Rotating before bounding: the Majorana–Hubbard model on a ring of eight sites

The γᵢ are Hermitian, with γᵢγⱼ + γⱼγᵢ = 2δᵢⱼ, and act on 16 states, of both fermion parities. A string is a Hermitian product such as iγ₁γ₂, and squares to 1. Enclose the lowest eigenvalue E₀ of
  (a) H = iγ₁γ₂ + iγ₁γ₈ + iγ₂γ₃ + iγ₃γ₄ + iγ₄γ₅ + iγ₅γ₆ + iγ₆γ₇ + iγ₇γ₈ + γ₁γ₆γ₇γ₈
  (b) H = iγ₁γ₂ − iγ₁γ₈ − iγ₂γ₃ + iγ₃γ₄ − iγ₄γ₅ + iγ₅γ₆ − iγ₆γ₇ + iγ₇γ₈ + 3γ₄γ₅γ₆γ₇

Bounds, including intermediate ones, are rounded outwards (lower ones down, upper ones up). Percentages come from the rounded numbers as printed.

(a) A sum Σ aP of mutually anticommuting strings squares to Σ a², so it is at least −√(Σ a²). Splitting the terms into such groups,
  iγ₁γ₂ + iγ₂γ₃ ≥ −√(1 + 1) = −√2
  iγ₃γ₄ + iγ₄γ₅ ≥ −√(1 + 1) = −√2
  iγ₅γ₆ + iγ₆γ₇ ≥ −√(1 + 1) = −√2
  iγ₁γ₈ + iγ₇γ₈ ≥ −√(1 + 1) = −√2
  γ₁γ₆γ₇γ₈ ≥ −1
and E₀ ≥ −1 − 4√2 ≥ −6.6569.

A unitary U = exp(iθG/2) keeps the spectrum but changes this bound, so G and θ can be chosen to improve it. A string P that anticommutes with G becomes U†PU = cP + i·sPG, where c = cos θ and s = sin θ. G = iγ₂γ₄ with c = 0.6, s = −0.8 sends
  iγ₁γ₂ → (3i/5)γ₁γ₂ + (4i/5)γ₁γ₄, iγ₂γ₃ → (3i/5)γ₂γ₃ − (4i/5)γ₃γ₄, iγ₃γ₄ → (3i/5)γ₃γ₄ + (4i/5)γ₂γ₃, iγ₄γ₅ → (3i/5)γ₄γ₅ − (4i/5)γ₂γ₅
and gives H′ = (3i/5)γ₁γ₂ + (4i/5)γ₁γ₄ + iγ₁γ₈ + (7i/5)γ₂γ₃ − (i/5)γ₃γ₄ + (3i/5)γ₄γ₅ − (4i/5)γ₂γ₅ + iγ₅γ₆ + iγ₆γ₇ + iγ₇γ₈ + γ₁γ₆γ₇γ₈.
G = iγ₁γ₇ with c = 0.6, s = 0.8 sends
  (3i/5)γ₁γ₂ → (9i/25)γ₁γ₂ + (12i/25)γ₂γ₇, (4i/5)γ₁γ₄ → (12i/25)γ₁γ₄ + (16i/25)γ₄γ₇, iγ₁γ₈ → (3i/5)γ₁γ₈ − (4i/5)γ₇γ₈, iγ₆γ₇ → (3i/5)γ₆γ₇ − (4i/5)γ₁γ₆, iγ₇γ₈ → (3i/5)γ₇γ₈ + (4i/5)γ₁γ₈
and gives H″ = (9i/25)γ₁γ₂ + (12i/25)γ₂γ₇ + (12i/25)γ₁γ₄ + (16i/25)γ₄γ₇ + (7i/5)γ₁γ₈ − (i/5)γ₇γ₈ + (7i/5)γ₂γ₃ − (i/5)γ₃γ₄ + (3i/5)γ₄γ₅ − (4i/5)γ₂γ₅ + iγ₅γ₆ + (3i/5)γ₆γ₇ − (4i/5)γ₁γ₆ + γ₁γ₆γ₇γ₈.

Grouping again,
  (9i/25)γ₁γ₂ + (7i/5)γ₂γ₃ − (4i/5)γ₂γ₅ + (12i/25)γ₂γ₇ ≥ −1.721
  (12i/25)γ₁γ₄ − (4i/5)γ₁γ₆ + (7i/5)γ₁γ₈ ≥ −1.683
  −(i/5)γ₃γ₄ + (3i/5)γ₄γ₅ ≥ −0.633
  iγ₅γ₆ + γ₁γ₆γ₇γ₈ ≥ −1.415
  (16i/25)γ₄γ₇ + (3i/5)γ₆γ₇ − (i/5)γ₇γ₈ ≥ −0.9
so E₀ ≥ −6.352.

For an upper bound, use the original H and start from the state with iγ₂γ₃ = iγ₄γ₅ = iγ₆γ₇ = iγ₁γ₈ = −1. Apply U in turn for
  G = iγ₂γ₄, c₁ = 15/17, s₁ = −8/17
  G = iγ₁γ₇, c₂ = 15/17, s₂ = 8/17
  G = γ₁γ₅γ₇γ₈, c₃ = 12/13, s₃ = 5/13
  G = γ₂γ₆γ₇γ₈, c₄ = 24/25, s₄ = −7/25
Only products of the fixed strings have nonzero means in the starting state, so ⟨iγ₁γ₂⟩ = s₁s₂s₃c₄ + c₃s₄ = −31956/93925, ⟨iγ₁γ₈⟩ = −c₂c₄ = −72/85, ⟨iγ₂γ₃⟩ = −c₁c₄ = −72/85, ⟨iγ₃γ₄⟩ = s₁ = −8/17, ⟨iγ₄γ₅⟩ = −c₁c₃ = −180/221, ⟨iγ₅γ₆⟩ = −s₃c₄ − s₁s₂c₃s₄ = −40056/93925, ⟨iγ₆γ₇⟩ = −c₂c₃ = −180/221, ⟨iγ₇γ₈⟩ = −s₂ = −8/17, ⟨γ₁γ₆γ₇γ₈⟩ = −c₃c₄ + s₁s₂s₃s₄ = −80992/93925. This gives ⟨H⟩ = −31956/93925 − 72/85 − 72/85 − 8/17 − 180/221 − 40056/93925 − 180/221 − 8/17 − 80992/93925 ≤ −5.8932.

Hence −6.352 ≤ E₀ ≤ −5.8932, a gap of 7.8% of the trial energy's depth below the spectrum's mean (at 0). Numerically (uncertified) E₀ ≈ −5.9547, so the lower bound has 87% of the slack.

(b) Grouping the terms,
  iγ₁γ₂ − iγ₂γ₃ ≥ −√(1 + 1) = −√2
  iγ₃γ₄ − iγ₄γ₅ ≥ −√(1 + 1) = −√2
  iγ₅γ₆ − iγ₆γ₇ ≥ −√(1 + 1) = −√2
  3γ₄γ₅γ₆γ₇ + iγ₇γ₈ ≥ −√(9 + 1) = −√10
  −iγ₁γ₈ ≥ −1
and E₀ ≥ −1 − 3√2 − √10 ≥ −8.4050.

G = γ₃γ₅γ₆γ₇ with c = 0.96, s = 0.28 sends
  −iγ₂γ₃ → −(24i/25)γ₂γ₃ + 0.28γ₂γ₅γ₆γ₇, iγ₃γ₄ → (24i/25)γ₃γ₄ + 0.28γ₄γ₅γ₆γ₇, −iγ₄γ₅ → −(24i/25)γ₄γ₅ + 0.28γ₃γ₄γ₆γ₇, iγ₇γ₈ → (24i/25)γ₇γ₈ + 0.28γ₃γ₅γ₆γ₈, 3γ₄γ₅γ₆γ₇ → 2.88γ₄γ₅γ₆γ₇ − (21i/25)γ₃γ₄
and gives H′ = iγ₁γ₂ − iγ₁γ₈ − (24i/25)γ₂γ₃ + 0.28γ₂γ₅γ₆γ₇ + (3i/25)γ₃γ₄ + 3.16γ₄γ₅γ₆γ₇ − (24i/25)γ₄γ₅ + 0.28γ₃γ₄γ₆γ₇ + iγ₅γ₆ − iγ₆γ₇ + (24i/25)γ₇γ₈ + 0.28γ₃γ₅γ₆γ₈.

Grouping again,
  iγ₁γ₂ − (24i/25)γ₂γ₃ + 0.28γ₂γ₅γ₆γ₇ ≥ −1.415
  (3i/25)γ₃γ₄ − (24i/25)γ₄γ₅ ≥ −0.968
  iγ₅γ₆ − iγ₆γ₇ ≥ −1.415
  0.28γ₃γ₄γ₆γ₇ + 3.16γ₄γ₅γ₆γ₇ + (24i/25)γ₇γ₈ ≥ −3.315
  −iγ₁γ₈ + 0.28γ₃γ₅γ₆γ₈ ≥ −1.039
so E₀ ≥ −8.152.

For an upper bound, use the original H and start from the state with iγ₂γ₃ = iγ₄γ₅ = iγ₆γ₇ = iγ₁γ₈ = 1. Apply U in turn for
  G = iγ₁γ₃, c₁ = 15/17, s₁ = −8/17
  G = iγ₅γ₇, c₂ = 15/17, s₂ = −8/17
  G = γ₄γ₅γ₆γ₈, c₃ = 24/25, s₃ = −7/25
  G = γ₃γ₅γ₆γ₇, c₄ = 40/41, s₄ = 9/41
Then ⟨iγ₁γ₂⟩ = s₁ = −8/17, ⟨iγ₁γ₈⟩ = c₁c₃ = 72/85, ⟨iγ₂γ₃⟩ = c₁c₄ = 600/697, ⟨iγ₃γ₄⟩ = s₁s₂s₃c₄ − c₃s₄ = −80344/296225, ⟨iγ₄γ₅⟩ = c₂c₄ = 600/697, ⟨iγ₅γ₆⟩ = s₂ = −8/17, ⟨iγ₆γ₇⟩ = c₂c₃ = 72/85, ⟨iγ₇γ₈⟩ = s₃c₄ − s₁s₂c₃s₄ = −94744/296225, ⟨γ₄γ₅γ₆γ₇⟩ = −c₃c₄ − s₁s₂s₃s₄ = −273408/296225. This gives ⟨H⟩ = −8/17 − 72/85 − 600/697 − 80344/296225 − 600/697 − 8/17 − 72/85 − 94744/296225 + 3·(−273408/296225) ≤ −7.7169.

Hence −8.152 ≤ E₀ ≤ −7.7169, a gap of 5.6% of the trial energy's depth below the spectrum's mean (at 0). Numerically E₀ ≈ −7.7436, so the lower bound has 94% of the slack.